Matching powers in a factorization for a sech-type well on the line

(a) A particle on the line has H = −d²/dx² + V with V = −8 sech²x + (23/4) sech⁴x − (41/4) sech⁶x − sech¹⁰x (ħ²/2m = 1). E₀ is its lowest energy. Choose the factorization so as to cancel as much of V as possible. Does it give E₀ exactly?
(b) As in (a), with V = −(1/2) sech⁴x − (41/4) sech⁶x − 2 sech⁸x − sech¹⁰x.
(c) As in (a), with V = 12 sech²x − 8 sech⁴x − 14 sech⁶x − 5 sech⁸x − sech¹⁰x.

Bounds are rounded outwards (lower ones down, upper ones up). Gaps and percentages come from the rounded numbers as printed.

(a) The ground state has no node, so work among even states. Put y = sech²x ∈ (0, 1], so that y′ = −2y tanh x, tanh²x = 1 − y and V = −8y + 23y²/4 − 41y³/4 − y⁵.

For real W(x), integrating ‖ψ′ + Wψ‖² by parts gives H = A†A + U, with A = d/dx + W and U = V + W′ − W². As A†A ≥ 0, E₀ ≥ inf U, and a number lies under U if the difference can be written with no negative term. Take W = (k + by + ay²) tanh x, and cancel the coefficients in U of
  y⁵: a² − 1 = 0, take a = 1
  y⁴: 2ab − a² = 2b − 1 = 0, so b = 1/2
  y³: −2ab + 2ak + b² + 5a − 41/4 = 2k − 6 = 0, so k = 3

With W = (3 + y/2 + y²) tanh x,
  W′ = 2y − 5y²/2 + 5y³ and W² = 9 − 6y + 13y²/4 − 21y³/4 − y⁵
  U = −9
is constant. A annihilates χ = exp(−∫W), and W → 3 as x → ∞, so χ is normalizable. So E₀ = −9 exactly.

For comparison: take ψ = φ = (sech x)^(7/2), so that ψ′/φ = −(7/2) tanh x. Averaging over the normalized φ², ⟨yⁿ⁺¹⟩/⟨yⁿ⟩ = (2n + 7)/(2(n + 4)), so ⟨y⟩ = 7/8, ⟨y²⟩ = 63/80, ⟨y³⟩ = 231/320 and ⟨y⁵⟩ = 1287/2048. Then
  kinetic = ⟨49/4 − 49y/4⟩ = 49/4 − 343/32 = 49/32
  potential = ⟨−8y + 23y²/4 − 41y³/4 − y⁵⟩ = −7 + 1449/320 − 9471/1280 − 1287/2048 = −21503/2048
and E₀ ≤ 49/32 − 21503/2048 = −18367/2048 < −8.968. That is too high by 0.71% of the zero-point energy (4.50).

(b) Put y = sech²x ∈ (0, 1], so that y′ = −2y tanh x, tanh²x = 1 − y and V = −y²/2 − 41y³/4 − 2y⁴ − y⁵.

Take W = (k + by + ay²) tanh x, and cancel the coefficients in U of
  y⁵: a² − 1 = 0, take a = 1
  y⁴: −a² + 2ab − 2 = 2b − 3 = 0, so b = 3/2
  y³: −2ab + 2ak + b² + 5a − 41/4 = 2k − 6 = 0, so k = 3

With W = (3 + 3y/2 + y²) tanh x,
  W′ = y²/2 + 5y³ and W² = 9 − 3y²/4 − 21y³/4 − 2y⁴ − y⁵
  U = 3y²/4 − 9
  U + 9 = 3y²/4 ≥ 0
so E₀ ≥ −9, though not with equality, as U isn't constant.

It pays to cancel less. For W = (21y/4) tanh x,
  W′ = 63y²/4 − 21y/2 and W² = 441y²/16 − 441y³/16
  U = −21y/2 − 197y²/16 + 277y³/16 − 2y⁴ − y⁵
  U + 218/25 = y(y − 7/8)²[(1 − y)(19/4 + y) + 433/64] + (1371/128)(y − 9/10)² + (113/2560 − 757y/20480) ≥ 0
so E₀ ≥ −218/25 = −8.72.

Upper bound. The mean energy of any trial state is at least E₀. Take ψ = φ = (sech x)^(9/2), so that ψ′/φ = −(9/2) tanh x. Averaging over the normalized φ², ⟨yⁿ⁺¹⟩/⟨yⁿ⟩ = (2n + 9)/(2(n + 5)), so ⟨y⟩ = 9/10, ⟨y²⟩ = 33/40, ⟨y³⟩ = 429/560, ⟨y⁴⟩ = 1287/1792 and ⟨y⁵⟩ = 2431/3584. Then
  kinetic = ⟨81/4 − 81y/4⟩ = 81/4 − 729/40 = 81/40
  potential = ⟨−y²/2 − 41y³/4 − 2y⁴ − y⁵⟩ = −33/80 − 17589/2240 − 1287/896 − 2431/3584 = −185999/17920
and E₀ ≤ 81/40 − 185999/17920 < −8.354.

So −8.720 ≤ E₀ ≤ −8.354, a gap of 6.8% of the zero-point energy (5.37). Numerically (uncertified) E₀ ≈ −8.3773. On the same scale the lower bounds −9.000 and −8.720 miss it by 12% and 6.4%, and the upper by 0.43%.

(c) Put y = sech²x ∈ (0, 1], so that y′ = −2y tanh x, tanh²x = 1 − y and V = 12y − 8y² − 14y³ − 5y⁴ − y⁵.

Take W = (k + by + ay²) tanh x, and cancel the coefficients in U of
  y⁵: a² − 1 = 0, take a = 1
  y⁴: −a² + 2ab − 5 = 2b − 6 = 0, so b = 3
  y³: −2ab + 2ak + b² + 5a − 14 = 2k − 6 = 0, so k = 3

With W = (3 + 3y + y²) tanh x,
  W′ = −3y + 5y² + 5y³ and W² = 9 + 9y − 3y² − 9y³ − 5y⁴ − y⁵
  U = −9
is constant. A annihilates χ = exp(−∫W), and W → 3 as x → ∞, so χ is normalizable. So E₀ = −9 exactly.

For comparison: take ψ = φ = sech⁶x, so that ψ′/φ = −6 tanh x. Averaging over the normalized φ², ⟨yⁿ⁺¹⟩/⟨yⁿ⟩ = 2(n + 6)/(2n + 13), so ⟨y⟩ = 12/13, ⟨y²⟩ = 56/65, ⟨y³⟩ = 896/1105, ⟨y⁴⟩ = 16128/20995 and ⟨y⁵⟩ = 3072/4199. Then
  kinetic = ⟨36 − 36y⟩ = 36 − 432/13 = 36/13
  potential = ⟨12y − 8y² − 14y³ − 5y⁴ − y⁵⟩ = 144/13 − 448/65 − 12544/1105 − 16128/4199 − 3072/4199 = −3792/323
and E₀ ≤ 36/13 − 3792/323 = −37668/4199 < −8.9707. That is too high by 0.42% of the zero-point energy (7.00).